Local energies of the spin-½ Heisenberg bond-alternating chain with a field along z

Each cell n ∈ ℤ has spins aₙ and bₙ of length ½ (ħ = 1), and

H = Σₙ [aₙ·bₙ + 1.5 bₙ·aₙ₊₁ − 0.25 (aᶻₙ + bᶻₙ)].

Bound the ground-state energy per cell, e, by Barta's inequality with Jastrow functions.

Bounds are rounded outwards (lower ones down, upper ones and ⟨H⟩ up), but a fraction's decimal after ≈ is rounded to the nearest. Gaps come from the printed bounds.

Turning every aₙ by π about z leaves no positive off-diagonal element. The ground state is then nonnegative, so for any ψ > 0, e is an average of the local energy Hψ/ψ per cell over configurations, and at least its minimum. A pattern lists the sites in the order a₁, b₁, a₂, … and repeats.

For ψ = 1 the local energy is 0.375 on ↑↑, −1.875 on ↑↓, 0.875 on ↓↓, −0.75 on ↑↑↑↓, −1.125 on ↑↑↑↓↑↓ and −29/24 on ↑↑↓↑↓↓, and a search of all patterns finds nothing lower than −1.875.

For ψ = Πₙ u^(2 aᶻₙbᶻₙ) v^(2 bᶻₙaᶻₙ₊₁), lowering aᶻₙ and raising bᶻₙ multiplies ψ by v^(−2bᶻₙ₋₁ + 2aᶻₙ₊₁); lowering bᶻₙ and raising aᶻₙ₊₁, by u^(−2aᶻₙ + 2bᶻₙ₊₁) (with the values before the move).

pattern | local energy | at u = 4/5, v = 3/5
↑↑ | 0.375 | 0.3750
↑↓ | −0.625 − 0.5v² − 0.75u² | −1.2850
↓↓ | 0.875 | 0.8750
↑↑↑↓ | −0.75 | −0.7500
↑↑↓↓ | −0.125 − 0.75u⁻² | −1.2969
↑↓↓↑ | 0.125 − 0.5v⁻² | −1.2639

Each piece of the local energy depends on at most four consecutive spins, so a configuration is a path through overlapping words, and the lowest is a cycle. The table shows a few, including the lowest from a search of them all, the pattern ↑↑↓↓, so e ≥ −83/64 ≈ −1.2969.

A matrix-product state of bond dimension 32 gives e ≤ −1.2010. Each row below optimizes one factor for every product of z components of its type, but for the conserved total, whose factor affects only ⟨H⟩ and is tuned for that. Distances count places in the order above. The factors printed above were simplified, so a row of the same type can do better. A gap is the distance to −1.2010 as a fraction of |e| ≈ 1.2010.

products | factors | e ≥ | gap | some lowest patterns | ⟨H⟩ in ψ | time without ⟨H⟩
one site | 1 | −1.875 | 56% | ↑↓, ↓↑ | −0.637 | 0.01 s
pairs, distance ≤ 1 | 3 | −1.287 | 7.2% | ↑↓, ↓↑, ↑↑↓↓ | −1.001 | 0.01 s
pairs, distance ≤ 2 | 5 | −1.287 | 7.2% | ↑↓, ↓↑, ↑↑↓↓ | −0.873 | 0.02 s
pairs, distance ≤ 3 | 7 | −1.228 | 2.2% | ↑↓, ↓↑, ↑↑↓↑↓↓ | −1.101 | 0.04 s
pairs, distance ≤ 4 | 9 | −1.227 | 2.2% | ↑↓, ↓↑, ↑↑↓↑↓↓ | −1.071 | 0.05 s
pairs, distance ≤ 5 | 11 | −1.222 | 1.7% | ↑↓, ↓↑, ↑↓↓↑ | −1.104 | 0.2 s
pairs, distance ≤ 6 | 13 | −1.222 | 1.7% | ↑↓, ↓↑, ↑↓↓↑ | not computed | 0.6 s
degree ≤ 4, distance ≤ 2 | 7 | −1.287 | 7.2% | ↑↓, ↓↑, ↑↑↓↓ | −0.811 | 0.03 s
degree ≤ 4, distance ≤ 3 | 15 | −1.223 | 1.8% | ↑↓, ↓↑, ↑↑↑↓ | −0.966 | 0.08 s

So local energies and that state give −1.222 ≤ e ≤ −1.2010. The lower bound comes from the optimized factors of the row “pairs, distance ≤ 5”, by a separate certificate that is not printed. For comparison, locally translation-invariant density matrices on eight spins give e ≥ −1.2076 (0.3 s), a gap of 0.0066, which is 3.2 times narrower than the 0.0210 of local energies. Altogether, with those density matrices, −1.2076 ≤ e ≤ −1.2010.